Delsarte–Yudin bounds for 148 particles on the sphere S⁴ with the softened repulsion 1/(r² + 0.6)^(3/2)

N = 148 classical particles lie on the unit sphere in ℝ⁵, and r is the chord between two. The energy E sums 1/(r² + 0.6)^(3/2) over all 10878 pairs, and E₀ is its minimum.

Bounds are rounded outwards (lower ones down, upper ones up). Gaps come from the printed bounds, and shares of the gap are rounded so that they add up.

With t = x·y = 1 − r²/2, a pair has f(t) = 1/(2.6 − 2t)^(3/2). The zonal polynomials of S⁴ are P₁ = t, P₂ = (5t² − 1)/4, P₃ = (7t³ − 3t)/4, P₄ = (21t⁴ − 14t² + 1)/8, P₅ = (33t⁵ − 30t³ + 5t)/8, P₆ = (429t⁶ − 495t⁴ + 135t² − 5)/64, P₇ = (715t⁷ − 1001t⁵ + 385t³ − 35t)/64, … By the addition theorem, each structure factor S_k = 1 + (1/74) Σ_pairs P_k(t) is a sum of squares. For h = Σ c_k P_k,
E = 10952 c₀ − 74 h(1) + Σ_pairs (f − h) + 74 Σ_(k≥1) c_k S_k,
so E₀ ≥ 10952 c₀ − 74 h(1) if h ≤ f and c₁, c₂, … ≥ 0.

Where should h touch f? The uniform moments are ⟨t^j⟩ = 0, 1/5, 0, 3/35, 0, 1/21, 0, 1/33, 0, … If S₁ to S_m vanished, a particle's 147 partners would have Σ t^j = 148⟨t^j⟩ − 1 = −1, 143/5, −1, 409/35, −1, 127/21, −1, 115/33, −1, … up to j = m. Rule m, the Gauss or Radau quadrature for these sums, puts w partners at each root t of a polynomial. As f's derivatives are nonnegative, its Hermite interpolant there is an h ≤ f. Each has c_k ≥ 0, and proves E₀ ≥ 74 Σ w f. The last column is the rule's own 1 + Σ w P_(m+1)(t), which no real configuration can make negative. All entries are calculated from the unrounded t and w.
m | polynomial | t (w) | f(t) | lower bound | S_(m+1)
1 | 147t + 1 | −0.007 (147) | 0.2367 | 2574 | −36
2 | (t + 1)(365t − 69) | −1 (24.21), 0.189 (122.79) | 0.1014, 0.3019 | 2925 | −39
3 | 355t² + 10t − 69 | −0.455 (72.29), 0.427 (74.71) | 0.1520, 0.4335 | 3209 | −16
4 | (t + 1)(483t² − 118t − 69) | −1 (7.12), −0.275 (83.74), 0.519 (56.14) | 0.1014, 0.1789, 0.5126 | 3291.2 | −17
5 | 448t³ + 35t² − 182t − 5 | −0.664 (32.82), −0.027 (76.84), 0.614 (37.33) | 0.1284, 0.2312, 0.6217 | 3344.1 | −8.3
6 | (t + 1)(1239t³ − 273t² − 413t + 39) | −1 (2.74), −0.526 (45.47), 0.091 (69.28), 0.656 (29.52) | 0.1014, 0.1432, 0.2660, 0.6834 | 3359.1 | −7.9
7 | 1029t⁴ + 210t³ − 616t² − 70t + 39 | −0.780 (15.43), −0.329 (51.84), 0.214 (56.62), 0.690 (23.11) | 0.1179, 0.1701, 0.3124, 0.7430 | 3366.59 | −3.3
8 | (t + 1)(1287t⁴ − 48t³ − 702t² + 16t + 39) | −1 (1.11), −0.688 (22.58), −0.239 (51.8), 0.263 (50.49), 0.702 (21.03) | 0.1014, 0.1261, 0.1852, 0.3347, 0.7639 | 3368.02 | −0.84
9 | 1419t⁵ + 1155t⁴ − 870t³ − 630t² + 75t + 35 | −0.925 (2.83), −0.647 (23.74), −0.216 (50.54), 0.271 (49.14), 0.703 (20.74) | 0.1066, 0.1301, 0.1894, 0.3388, 0.7667 | 3368.14 | 6.1
At m = 10, the rule has a root outside (−1, 1). Rule 9 has S₁₁ = 3.8, S₁₂ = −4.1, S₁₃ = −0.0019, S₁₄ = 2.0, S₁₅ = 0.91.

For an explicit h of degree 6, round the nodes to −1, −0.5, −0.5, 0.1, 0.1, 0.7, 0.7 (doubled where h is tangent). Calculated unrounded and shown to 5 decimals, f's divided differences are
order 0: 0.10136, 0.1464, 0.1464, 0.26896, 0.26896, 0.76073, 0.76073
order 1: 0.09009, 0.122, 0.20426, 0.3362, 0.81961, 1.90181
order 2: 0.06383, 0.1371, 0.2199, 0.8057, 1.80367
order 3: 0.0666, 0.138, 0.48817, 1.66328
order 4: 0.06491, 0.29181, 0.97926
order 5: 0.13347, 0.57288
order 6: 0.25848
h = 0.10136 + 0.09009(t + 1) + 0.06383(t + 1)(t + 0.5) + 0.0666(t + 1)(t + 0.5)² + 0.06491(t + 1)(t + 0.5)²(t − 0.1) + 0.13347(t + 1)(t + 0.5)²(t − 0.1)² + 0.25848(t + 1)(t + 0.5)²(t − 0.1)²(t − 0.7)
= 0.23827 + 0.27963t + 0.25455t² + 0.15428t³ + 0.20176t⁴ + 0.4178t⁵ + 0.25848t⁶
= 0.31878 + 0.44522 P₁ + 0.40524 P₂ + 0.30519 P₃ + 0.19048 P₄ + 0.10128 P₅ + 0.03856 P₆.
Here f − h = (t + 1)(t + 0.5)²(t − 0.1)²(t − 0.7)² f⁽⁷⁾(ξ)/5040 ≥ 0, h(1) = 1.8048 and E₀ ≥ 3357.

Rule 9 violates S₁₂ ≥ 0. Linear programs go further, with h ≤ f proved in interval arithmetic.
degree | k > 9 held at S_k ≈ 0 | nearest shells t (w) with w ≥ 0.01, uncertified | lower bound | next S_k ≤ −0.002 (k ≤ 28) | seconds
12 | 12 | −0.147 (36.38), 0.28 (47.05), 0.704 (20.55) | 3368.198 | S₁₃ = −1.8 | 0.1
13 | 11, 12, 13 | −0.006 (21.57), 0.296 (42.41), 0.705 (20.3) | 3368.251 | S₁₄ = −0.19 | 0.05
14 | 11, 12, 13, 14 | 0.007 (21.35), 0.298 (41.7), 0.705 (20.26) | 3368.259 | S₁₅ = −0.074 | 0.06
15 | 11, 12, 13, 14, 15 | 0.012 (21.09), 0.299 (41.49), 0.705 (20.25) | 3368.261 | S₁₉ = −0.21 | 0.09
28 | 11, 12, 13, 14, 15, 19, 27 | 0.034 (16.47), 0.3 (41.17), 0.705 (20.25) | 3368.262 | – | 0.2

The best of 385 numerical descents has, numerically, 148 inequivalent sites, with t from −0.998 to 0.789. Its verified energy gives 3368.262 ≤ E₀ ≤ 3369.178. Random positions average 3497.7, so the correlation energy (the amount that the upper bound saves) is 128.5. Relative to the correlation energy, the gap is 619% at degree 1, 346% at 2, 125% at 3, 61% at 4, 20% at 5, 7.8% at 6, 2.0% at 7, 0.90% at 8, 0.81% at 9, 0.76% at 12, 0.72% at 13, 0.72% at 14, 0.71% at 15 and 0.71% at 28.

Of the remaining gap of 0.916, Σ (f − h) supplies 43.2% (all shares are uncertified, and from unrounded values). Here the trial's pairs are assigned to the relaxed optimum's nearest shell in t:
r | partners, relaxed | partners, trial | share of gap
0.768 | 20.2 | 21.07 | 37.2%
1.184 | 41.2 | 37.43 | 4.1%
1.390 | 16.5 | 17.66 | under 0.1%
1.470 | 6.61 | 13.99 | under 0.1%
1.612 | 41.2 | 34.38 | 0.1%
1.822 | 4.52 | 11.19 | 0.1%
1.853 | 15.8 | 9.76 | 0.5%
2.000 | 0.98 | 1.53 | 1.2%
The S_k supply 56.8%, with 19.1% from those that the next table leaves out. Forbidding P_k at degree 28 adds the last column to the relative gap. A 0 means zero within the solvers' tolerance.
k | c_k | relaxed S_k | trial S_k | share of gap | loss
1 | 0.448 | 0 | 4.0×10⁻⁸ | under 0.1% | 1400%
2 | 0.414 | 0 | 1.2×10⁻⁵ | 0.1% | 523%
7 | 0.0246 | 0 | 0.023 | 4.5% | 5.5%
8 | 0.00635 | 0 | 0.19 | 9.7% | 0.64%
9 | 0 | 0.15 | 2.0 | 0% | 0
10 | 0 | 7.0 | 3.3 | 0% | 0
11 | 0.00154 | 0 | 0.91 | 11.4% | 0.0041%
12 | 0.00267 | 0 | 0.56 | 12.0% | 0.083%

No slack term can exceed the gap, so a ground state has S₁ ≤ 0.916/(74c₁) ≤ 0.028, or |Σx| ≤ 2.1.